Checking a proposed bound for the Majorana–Hubbard model on a graph of six sites and seven bonds

The γᵢ are Hermitian, with γᵢγⱼ + γⱼγᵢ = 2δᵢⱼ, and act on 8 states, of both fermion parities. A string is a Hermitian product such as iγ₁γ₂, and squares to 1. A bound on the lowest eigenvalue E₀ is claimed by adding the numbered lines. Is the proof sound, and is the claim true?
  (a) H = iγ₁γ₂ + iγ₁γ₃ − iγ₂γ₄ + iγ₃γ₄ + iγ₃γ₅ + iγ₄γ₅ − iγ₄γ₆ + 2γ₁γ₂γ₃γ₄
    (1) iγ₁γ₂ + iγ₁γ₃ ≥ −√2, as these anticommute
    (2) −iγ₂γ₄ + iγ₃γ₄ − iγ₄γ₆ ≥ −√3, as these anticommute
    (3) γ₁γ₂γ₃γ₄ + iγ₃γ₅ + iγ₄γ₅ ≥ −√3, as these anticommute
    Claim: E₀ ≥ −√2 − 2√3
  (b) H = iγ₁γ₂ + iγ₁γ₃ + iγ₂γ₄ + iγ₃γ₄ + iγ₃γ₅ + iγ₄γ₅ + iγ₄γ₆ + γ₁γ₂γ₃γ₄
    (1) iγ₁γ₃ + iγ₂γ₄ + γ₁γ₂γ₃γ₄ ≥ −1, as the strings commute, and their product keeps the three terms from all being negative
    (2) iγ₁γ₂ ≥ −1
    (3) iγ₃γ₄ + iγ₃γ₅ + iγ₄γ₅ + iγ₄γ₆ ≥ −2, as these anticommute
    Claim: E₀ ≥ −4
  (c) H = −iγ₁γ₂ − iγ₁γ₃ − 2iγ₂γ₄ + 3iγ₃γ₄ − 2iγ₃γ₅ − 2iγ₄γ₅ − iγ₄γ₆ − γ₁γ₂γ₃γ₄
    (1) −iγ₁γ₂ − iγ₁γ₃ ≥ −√2, as these anticommute
    (2) −2iγ₂γ₄ + 3iγ₃γ₄ − 2iγ₄γ₅ − iγ₄γ₆ ≥ −3, as when one string is ±1 the rest have mean 0
    (3) −γ₁γ₂γ₃γ₄ − 2iγ₃γ₅ ≥ −√5, as these anticommute
    Claim: E₀ ≥ −3 − √2 − √5

Proved bounds are rounded outwards (lower ones down, upper ones up). Percentages come from the rounded numbers as printed.

(a) Line by line:
(1) (iγ₁γ₂ + iγ₁γ₃)² = 2, so the minimum is −√2.
(2) (−iγ₂γ₄ + iγ₃γ₄ − iγ₄γ₆)² = 3, so the minimum is −√3.
(3) (γ₁γ₂γ₃γ₄ + iγ₃γ₅ + iγ₄γ₅)² = 3, so the minimum is −√3.
The left sides add up to H − (γ₁γ₂γ₃γ₄), not to H. With the missing term bounded by its size, the argument proves only E₀ ≥ −√2 − √3 − √3 − 1 = −1 − √2 − 2√3 ≥ −5.8784, against the claimed −√2 − 2√3 ≈ −4.8783.

For an upper bound, start from the state with iγ₁γ₂ = iγ₃γ₅ = −1, iγ₄γ₆ = 1. With c = cos θ and s = sin θ, U = exp(iθG/2) has U†PU = cP + i·sPG if P anticommutes with G. Apply U in turn for
  G = iγ₃γ₆, c₁ = 3/5, s₁ = −4/5
  G = iγ₁γ₄, c₂ = 4/5, s₂ = 3/5
  G = iγ₅γ₆, c₃ = 12/13, s₃ = 5/13
  G = iγ₁γ₅, c₄ = 40/41, s₄ = 9/41
Only products of the fixed strings have nonzero means in the starting state, so ⟨iγ₁γ₂⟩ = −c₂c₄ = −32/41, ⟨iγ₁γ₃⟩ = s₁s₂c₄ − c₁c₃s₄ = −1572/2665, ⟨iγ₂γ₄⟩ = s₂ = 3/5, ⟨iγ₃γ₄⟩ = s₁c₂ = −16/25, ⟨iγ₃γ₅⟩ = −c₁c₃c₄ − s₁s₂s₄ = −5796/13325, ⟨iγ₄γ₅⟩ = −c₁c₂s₃c₄ = −96/533, ⟨iγ₄γ₆⟩ = c₁c₂c₃ = 144/325, ⟨γ₁γ₂γ₃γ₄⟩ = s₁c₄ − c₁s₂c₃s₄ = −11372/13325. This gives ⟨H⟩ = −32/41 − 1572/2665 − 3/5 − 16/25 − 5796/13325 − 96/533 − 144/325 + 2·(−11372/13325) = −1747/325 ≤ −5.3753. That is below the claimed bound, so the claim is false.

Hence −5.8784 ≤ E₀ ≤ −5.3753, a gap of 9.4% of the trial energy's depth below the spectrum's mean (at 0). Numerically (uncertified) E₀ ≈ −5.4286, so the lower bound has 89% of the slack.

(b) Line by line:
(1) (iγ₁γ₃)(iγ₂γ₄) = γ₁γ₂γ₃γ₄, so when the first two terms are negative the third is positive. The cheapest term to give up leaves −1.
(2) (iγ₁γ₂)² = 1, so the minimum is −1.
(3) iγ₃γ₅ and iγ₄γ₆ commute, and leave the cross term 2(iγ₃γ₅)(iγ₄γ₆) = 2γ₃γ₄γ₅γ₆. The square is 4 + 2γ₃γ₄γ₅γ₆, so the minimum is −√6, not −2.
The left sides add up to H. With line (3) corrected, the argument proves only E₀ ≥ −1 − 1 − √6 = −2 − √6 ≥ −4.4495, against the claimed −4.

For an upper bound, start from the state with iγ₁γ₂ = iγ₃γ₅ = iγ₄γ₆ = −1. Apply U in turn for
  G = iγ₄γ₅, c₁ = 21/29, s₁ = −20/29
  G = iγ₃γ₄, c₂ = 15/17, s₂ = 8/17
  G = iγ₂γ₆, c₃ = 24/25, s₃ = 7/25
Then ⟨iγ₁γ₂⟩ = −c₃ = −24/25, ⟨iγ₁γ₃⟩ = 0, ⟨iγ₂γ₄⟩ = −c₁c₂s₃ = −441/2465, ⟨iγ₃γ₄⟩ = s₁ = −20/29, ⟨iγ₃γ₅⟩ = −c₁c₂ = −315/493, ⟨iγ₄γ₅⟩ = −c₁s₂ = −168/493, ⟨iγ₄γ₆⟩ = −c₁c₂c₃ = −1512/2465, ⟨γ₁γ₂γ₃γ₄⟩ = s₁c₃ = −96/145. This gives ⟨H⟩ = −24/25 − 441/2465 − 20/29 − 315/493 − 168/493 − 1512/2465 − 96/145 ≤ −4.0837. That is below the claimed bound, so the claim is false.

Hence −4.4495 ≤ E₀ ≤ −4.0837, a gap of 9.0% of the trial energy's depth below the spectrum's mean (at 0). Numerically E₀ ≈ −4.1510, so the lower bound has 82% of the slack.

(c) Line by line:
(1) (−iγ₁γ₂ − iγ₁γ₃)² = 2, so the minimum is −√2.
(2) (−2iγ₂γ₄ + 3iγ₃γ₄ − 2iγ₄γ₅ − iγ₄γ₆)² = 18, so the minimum is −3√2, not −3. It is reached where no one string is ±1.
(3) (−γ₁γ₂γ₃γ₄ − 2iγ₃γ₅)² = 5, so the minimum is −√5.
The left sides add up to H. With line (2) corrected, the argument proves only E₀ ≥ −√2 − 3√2 − √5 = −4√2 − √5 ≥ −7.8930, against the claimed −3 − √2 − √5 ≈ −6.6503.

For an upper bound, start from the uniform mixture with iγ₁γ₂ = 1, iγ₃γ₄ = −1. Apply U in turn for
  G = iγ₁γ₄, c₁ = 4/5, s₁ = −3/5
  G = γ₁γ₂γ₄γ₅, c₂ = 15/17, s₂ = 8/17
  G = γ₁γ₂γ₃γ₅, c₃ = 12/13, s₃ = −5/13
Then ⟨iγ₁γ₂⟩ = c₁ = 4/5, ⟨iγ₁γ₃⟩ = −s₁c₂ = 9/17, ⟨iγ₂γ₄⟩ = −s₁c₃ = 36/65, ⟨iγ₃γ₄⟩ = −c₁c₂c₃ = −144/221, ⟨iγ₃γ₅⟩ = s₂ = 8/17, ⟨iγ₄γ₅⟩ = −c₂s₃ = 75/221, ⟨iγ₄γ₆⟩ = 0, ⟨γ₁γ₂γ₃γ₄⟩ = c₂c₃ = 180/221. This gives ⟨H⟩ = −4/5 − 9/17 − 2·(36/65) + 3·(−144/221) − 2·(8/17) − 2·(75/221) − 180/221 = −7543/1105 ≤ −6.8262. That is below the claimed bound, so the claim is false.

Hence −7.8930 ≤ E₀ ≤ −6.8262, a gap of 16% of the trial energy's depth below the spectrum's mean (at 0). Numerically E₀ ≈ −7.2369, so the lower bound has 62% of the slack.